Density-matrix bounds for doublet TaH⁺ as its bond stretches, (5e, 7o)

The bond length is set to r = 1.5, 1.73, 2.1, 2.5, 2.9, 3.5 and 4.3 Å. At each point H is the Coulomb Hamiltonian of 5 electrons in the 7 natural orbitals of a ²B₁ CASSCF/def2-SVP (core potential on Ta) solution, with 4 inner orbitals (2 a₁, 1 b₁, 1 b₂) kept full. This finite model is defined by its integrals in double precision, and its lower bounds say nothing about the continuum.

Orbitals at 1.73 Å (C2v labels; main atomic weights):
1 (a₁): σ; H 1s 59%, Ta 5d 26%
2 (a₁): σ on Ta; Ta 6s 55%, Ta 5d 42%
3 (b₁): Ta 5dπ
4 (a₂), 5 (a₁): Ta 5dδ
6 (b₂): Ta 5dπ
7 (a₁): σ*; H 1s 38%, Ta 5d 28%

E(r) is H's lowest doublet eigenvalue, in millihartree (mEh) from −56.534 hartree. The correlation energy will mean its depth below Φ, the high-spin determinant of these orbitals with most weight in that state. How do the lower bounds hold up along this path, and what do they prove about its shape?

Energy bounds are rounded outwards (lower ones down, upper ones up). The gaps and percentages that follow come from the printed numbers.

⟨H⟩ is linear in the one- and two-electron density matrices (the moments), so its minimum under conditions that every state obeys is a lower bound, here certified in interval arithmetic. The minimizing moments are called the optimum. With annihilators a, occupations n = a†a and their total N, ⟨B†B⟩ ≥ 0 for any linear combination B of monomials aa (D), a†a† (Q) or a†a (G). For aaa (T1) or a†aa (T2), the three-electron terms cancel in ⟨B†B + BB†⟩ ≥ 0. With S_z = S = 1/2, the sum rules are ⟨X(N↑ − 3)⟩ = ⟨X(N↓ − 2)⟩ = ⟨XS₊⟩ = 0 for X = 1 or a†a.

Full CI gives the trial state Ψ (²B₁), which is numerically exact, so the gaps below are the lower bounds' own slack.
r | natural occupations | weight of Φ | correlation energy | E ≤
1.5 Å | 1.96 1.19 0.78 0.41 0.40 0.22 0.03 | 0.41 | 75.6 | −64.271
1.73 Å | 1.95 1.11 0.77 0.45 0.44 0.24 0.05 | 0.35 | 87.1 | −86.638
2.1 Å | 1.90 1.04 0.76 0.48 0.47 0.26 0.10 | 0.29 | 107 | −69.260
2.5 Å | 1.76 1.02 0.78 0.47 0.47 0.27 0.23 | 0.26 | 131 | −38.34
2.9 Å | 1.53 1.01 0.80 0.53 0.44 0.39 0.30 | 0.22 | 168 | −19.03
3.5 Å | 1.28 0.97 0.81 0.75 0.41 0.40 0.37 | 0.11 | 301 | −10.02
4.3 Å | 1.19 0.99 0.81 0.80 0.41 0.40 0.40 | 0.01 | 540 | −8.09
At every point, Φ is a poor reference. It may lie well above the Hartree–Fock determinant, which would make the relative gaps there look smaller.

Lower bounds, with each gap as a share of the correlation energy:
r | DQ | DQG | DQG+T1 | DQG+T1+T2
1.5 Å | −127.8 (84%) | −75.04 (14%) | −73.52 (12%) | −64.768 (0.66%)
1.73 Å | −153.2 (76%) | −99.65 (15%) | −97.78 (13%) | −87.341 (0.81%)
2.1 Å | −146.0 (72%) | −85.92 (16%) | −83.59 (13%) | −70.777 (1.4%)
2.5 Å | −135.8 (74%) | −59.0 (16%) | −56.28 (14%) | −42.33 (3.0%)
2.9 Å | −133.7 (68%) | −41.8 (14%) | −39.2 (12%) | −26.21 (4.3%)
3.5 Å | −133.2 (41%) | −32.5 (7.5%) | −30.4 (6.8%) | −18.23 (2.7%)
4.3 Å | −132.1 (23%) | −30.6 (4.2%) | −28.7 (3.8%) | −16.55 (1.6%)
mean seconds | 0.1 | 0.2 | 0.3 | 2.2

Next is the DQG optimum, uncertified. An eigenvalue is the least value of a condition's mean square over B with coefficients of norm 1 (– if above −10⁻⁵). At every point another doublet is so close that the optimum may resemble a mixture of states.
r | DQG gap | largest difference from Ψ's occupations | T1 eigenvalue | T2 eigenvalue | gap closed by T1
1.5 Å | 10.769 | 0.23 | −0.013 | −0.089 | 14%
1.73 Å | 13.012 | 0.24 | −0.017 | −0.097 | 14%
2.1 Å | 16.66 | 0.24 | −0.028 | −0.11 | 14%
2.5 Å | 20.66 | 0.23 | −0.054 | −0.10 | 13%
2.9 Å | 22.77 | 0.24 | −0.089 | −0.11 | 11%
3.5 Å | 22.48 | 0.18 | −0.12 | −0.13 | 9.3%
4.3 Å | 22.51 | 0.19 | −0.13 | −0.16 | 8.4%

At 1.73 Å, Ψ has the leading weights |2210000⟩ 0.346, |2110100⟩ 0.205, |2101010⟩ 0.183 (digits are occupations of that point's natural orbitals, in order). The DQG optimum violates T2, for example on orbitals 3 [Ta 5dπ] and 4, 5 [Ta 5dδ]. For B = a†₃↓a₅↑a₄↑ (braces are anticommutators), {B†, B} = (1−n₃↓)n₄↑n₅↑ + n₃↓(1−n₄↑)(1−n₅↑) = n₃↓ − n₃↓n₄↑ − n₃↓n₅↑ + n₄↑n₅↑ has the mean 0.032 in Ψ, but −0.037 in that optimum. Alone, this inequality gives E ≥ −99.52, closing 1.0% of the gap.

That optimum also violates T1, for example on orbitals 1 [σ] and 3, 6 [Ta 5dπ]. For B = a₆↑a₃↑a₁↓, {B†, B} = n₁↓n₃↑n₆↑ + (1−n₁↓)(1−n₃↑)(1−n₆↑) = 1 − n₁↓ − n₃↑ − n₆↑ + n₁↓n₃↑ + n₁↓n₆↑ + n₃↑n₆↑ has the mean 0.009 in Ψ, but −0.010 in that optimum. Alone, this inequality gives E ≥ −99.63, closing 0.2% of the gap.

At 2.9 Å, where the DQG gap is largest in mEh, Ψ has the leading weights |2210000⟩ 0.218, |2100101⟩ 0.109, |2111000⟩ 0.092. The DQG optimum violates T1, for example on orbitals 1 [σ], 2 [σ on Ta] and 4, 6 [σ*]. Take B₁ = a₆↑a₂↑a₁↑ and B₂ = a₄↑a₂↑a₁↑.
rounded mean of | Ψ | DQG
{B₁†, B₁} = n₁↑n₂↑n₆↑ + (1−n₁↑)(1−n₂↑)(1−n₆↑) = 1 − n₁↑ − n₂↑ − n₆↑ + n₁↑n₂↑ + n₁↑n₆↑ + n₂↑n₆↑ | 0.056 | 0.029
{B₂†, B₂} = n₁↑n₂↑n₄↑ + (1−n₁↑)(1−n₂↑)(1−n₄↑) | 0.079 | 0.007
{B₁†, B₂} = [n₁↑n₂↑ − (1−n₁↑)(1−n₂↑)]a†₆↑a₄↑ = −(1 − n₁↑ − n₂↑)a†₆↑a₄↑ | −0.035 | −0.066
In the last column the cross term's size exceeds the Cauchy–Schwarz limit √(0.029×0.007) = 0.014. For B = B₁ + B₂, ⟨B†B + BB†⟩ = 0.029 + 0.007 − 2×0.066 = −0.096, against 0.065 in Ψ. Alone, this 2×2 block gives E ≥ −41.6, closing 0.9% of the gap.

That optimum also violates T2, for example on orbitals 1 [σ] and 2 [σ on Ta]. Take B₁ = a†₂↓a₂↑a₁↑ and B₂ = a†₁↓a₂↑a₁↑.
rounded mean of | Ψ | DQG
{B₁†, B₁} = n₁↑n₂↑(1−n₂↓) + (1−n₁↑)(1−n₂↑)n₂↓ = n₂↓ + n₁↑n₂↑ − n₁↑n₂↓ − n₂↑n₂↓ | 0.268 | 0.132
{B₂†, B₂} = n₁↑(1−n₁↓)n₂↑ + (1−n₁↑)n₁↓(1−n₂↑) | 0.053 | −0.009
{B₁†, B₂} = −[n₁↑n₂↑ − (1−n₁↑)(1−n₂↑)]a†₁↓a₂↓ = (1 − n₁↑ − n₂↑)a†₁↓a₂↓ | −0.044 | −0.083
The last column's −0.009 for B₂ is already impossible, and the cross term makes it worse. For B = B₁ + 2B₂, ⟨B†B + BB†⟩ = 0.132 − 4×0.009 − 4×0.083 = −0.236, against 0.304 in Ψ. Alone, this 2×2 block gains next to nothing.

At 4.3 Å, Ψ has the leading weights |2111000⟩ 0.253, |1111001⟩ 0.201, |1101110⟩ 0.091. The DQG optimum violates T1, for example on orbitals 1 [Ta 6sσ] and 2 [H 1sσ]. For B = a₂↑a₁↓a₁↑, {B†, B} = n₁↑n₁↓n₂↑ + (1−n₁↑)(1−n₁↓)(1−n₂↑) = 1 − n₁↑ − n₁↓ − n₂↑ + n₁↑n₁↓ + n₁↑n₂↑ + n₁↓n₂↑ has the mean 0.197 in Ψ, but −0.075 in that optimum. Alone, this inequality, the better of two tried, gives E ≥ −30.3, closing 1.3% of the gap.

One point's lower bound and another's upper bound enclose E(4.3 Å) − E(1.73 Å), which the trial energies put at 78.548.
conditions | at least | at most | width over that
DQG | −30.6 − (−86.638) = 56.038 | −8.09 − (−99.65) = 91.56 | 45%
DQG+T1 | −28.7 − (−86.638) = 57.938 | −8.09 − (−97.78) = 89.69 | 40%
DQG+T1+T2 | −16.55 − (−86.638) = 70.088 | −8.09 − (−87.341) = 79.251 | 12%
DQG proves that 1.73 Å is the lowest of these points in this orbital space, whereas DQ cannot rule out 1.5 Å, 2.1 Å, 2.5 Å, 2.9 Å, 3.5 Å or 4.3 Å.